Temple and Schur bounds for Cr₃Ni₂ as a trigonal bipyramid without equatorial bonds

Sites 1, 2, 3 are Cr³⁺ (s = 3/2); sites 4, 5 are Ni²⁺ (s = 1). H = Σ J Sᵢ·Sⱼ over 6 bonds (model values, cm⁻¹):
J = 20 on 2–5
J = 16 on 1–5
J = 12 on 3–5
J = −4 on 1–4, 2–4, 3–4
Bound E(S), the lowest energy of total spin S, and find the ground state's spin.

Bounds are rounded outwards (lower ones down, upper ones up), and the squared elements w and the terms of Schur's sum are rounded up. Errors and differences come from the printed numbers.

With S(…) summing spins, H is H₀ = 16 S(1,2,3)·S₅ − 4 S(1,2,3,5)·S₄ plus V = 4 S₂·S₅ − 4 S₃·S₅ + 4 S₄·S₅. If S(1,3), S(1,2,3) and S(1,2,3,5) have spins a, b and c, H₀ has Kambe's levels ε = −8 b(b+1) + 10 c(c+1) − 2 S(S+1) − 12. Piece by piece,
  4 S₅·S(2,4) ≥ −4×1×(5/2 + 1) = −14
  −4 S₃·S₅ ≥ −4×(3/2)×1 = −6
So V ≥ −14 − 6 = −20.

By Weyl, a sector's nth level is at least its nth ε − 20; ρ is this bound for n = 2. Its first Kambe state has ⟨H⟩ = η ≥ E, where each bond of V adds J × projection factors × the dot product of the groups it joins. V's squared elements w to other states follow from 6j symbols, and only nonzero ones are listed. Temple gives E ≥ η − Σw/(ρ − η) if η < ρ. The Schur complement gives E ≥ L if L < ρ and Σ w/(ε − 20 − L) ≤ η − L.

S = 9/2, 10 multiplets: (a, b, c) = (3, 9/2, 7/2) at ε = −102, (2, 7/2, 7/2) at −30, (3, 7/2, 7/2) at −30, (3, 9/2, 9/2) at −12, …
  η = −102 + 4×(1/3)×(−11/2) − 4×(1/3)×(−11/2) + 4×(−2/9)×(7/2) = −946/9, between −105.1112 and −105.1111, and ρ = −50.
  To (2, 7/2, 7/2) at −30: w = 4²×35/48 < 11.67
  To (3, 7/2, 7/2) at −30: w = (2×4 + 4)²×35/144 = 35
  To (3, 9/2, 9/2) at −12: w = 4²×484/405 < 19.13
  Temple: E ≥ −105.1112 − 65.8/55.1111 ≥ −106.306.
  Schur: L = −106.2 works, as 11.67/56.2 + 35/56.2 + 19.13/74.2 ≤ 0.2077 + 0.6228 + 0.2579 = 1.0884 ≤ 1.0888.

S = 7/2, 18 multiplets: (a, b, c) = (3, 9/2, 7/2) at ε = −84, (2, 7/2, 5/2) at −82, (3, 7/2, 5/2) at −82, (1, 5/2, 5/2) at −26, …
  η = −84 + 4×(1/3)×(−11/2) − 4×(1/3)×(−11/2) + 4×(−2/9)×(−1) = −748/9, between −83.1112 and −83.1111, and ρ = −102.
  To (2, 7/2, 7/2) at −12: w = 4²×35/48 < 11.67
  To (3, 7/2, 7/2) at −12: w = (2×4 + 4)²×35/144 = 35
  To (3, 9/2, 9/2) at 6: w = 4²×77/81 < 15.21
  Temple fails, as η ≥ ρ.
  Schur: L = −102.001 works, as 11.67/70.001 + 35/70.001 + 15.21/88.001 ≤ 0.1668 + 0.5 + 0.1729 = 0.8397 ≤ 18.8898. Only L < ρ stops L from rising, although V doesn't couple the first state to the second.

S = 5/2, 24 multiplets: (a, b, c) = (3, 9/2, 7/2) at ε = −70, (2, 7/2, 5/2) at −68, (3, 7/2, 5/2) at −68, (1, 5/2, 3/2) at −62, …
  η = −70 + 4×(1/3)×(−11/2) − 4×(1/3)×(−11/2) + 4×(−2/9)×(−9/2) = −66, and ρ = −88.
  To (2, 7/2, 7/2) at 2: w = 4²×35/48 < 11.67
  To (3, 7/2, 7/2) at 2: w = (2×4 + 4)²×35/144 = 35
  Temple fails, as η ≥ ρ.
  Schur: L = −88.001 works, as 11.67/70.001 + 35/70.001 ≤ 0.1668 + 0.5 = 0.6668 ≤ 22.001. Only L < ρ stops L from rising, although V doesn't couple the first state to the second.

Diagonalization certifies −105.93157 ≤ E(9/2) ≤ −105.93156. Errors from that upper end, relative to η − E ≈ −105.1111 + 105.93156 = 0.82046, with Schur and Ritz keeping the lowest Kambe states exactly:
  Weyl: ≥ −122 (1958%)
  Temple: ≥ −106.306 (46%)
  1 state: ≥ −106.2 (33%), ≤ −105.1111 (100%)
  3 states: ≥ −105.985 (6.5%), ≤ −105.720 (26%)
  7 states: ≥ −105.93198 (0.051%), ≤ −105.9284 (0.39%)
  9 states: ≥ −105.93158 (<0.01%), ≤ −105.93142 (0.017%)

For other spins Weyl gives E(3/2) ≥ −78 from (2, 7/2, 5/2), E(1/2) ≥ −66 from (1, 5/2, 3/2), E(11/2) ≥ −54 from (3, 9/2, 9/2), and no less for the rest. So S = 9/2 is lowest, by between −102.001 + 105.93156 = 3.93056 and −83.1111 + 105.93157 = 22.82047 cm⁻¹.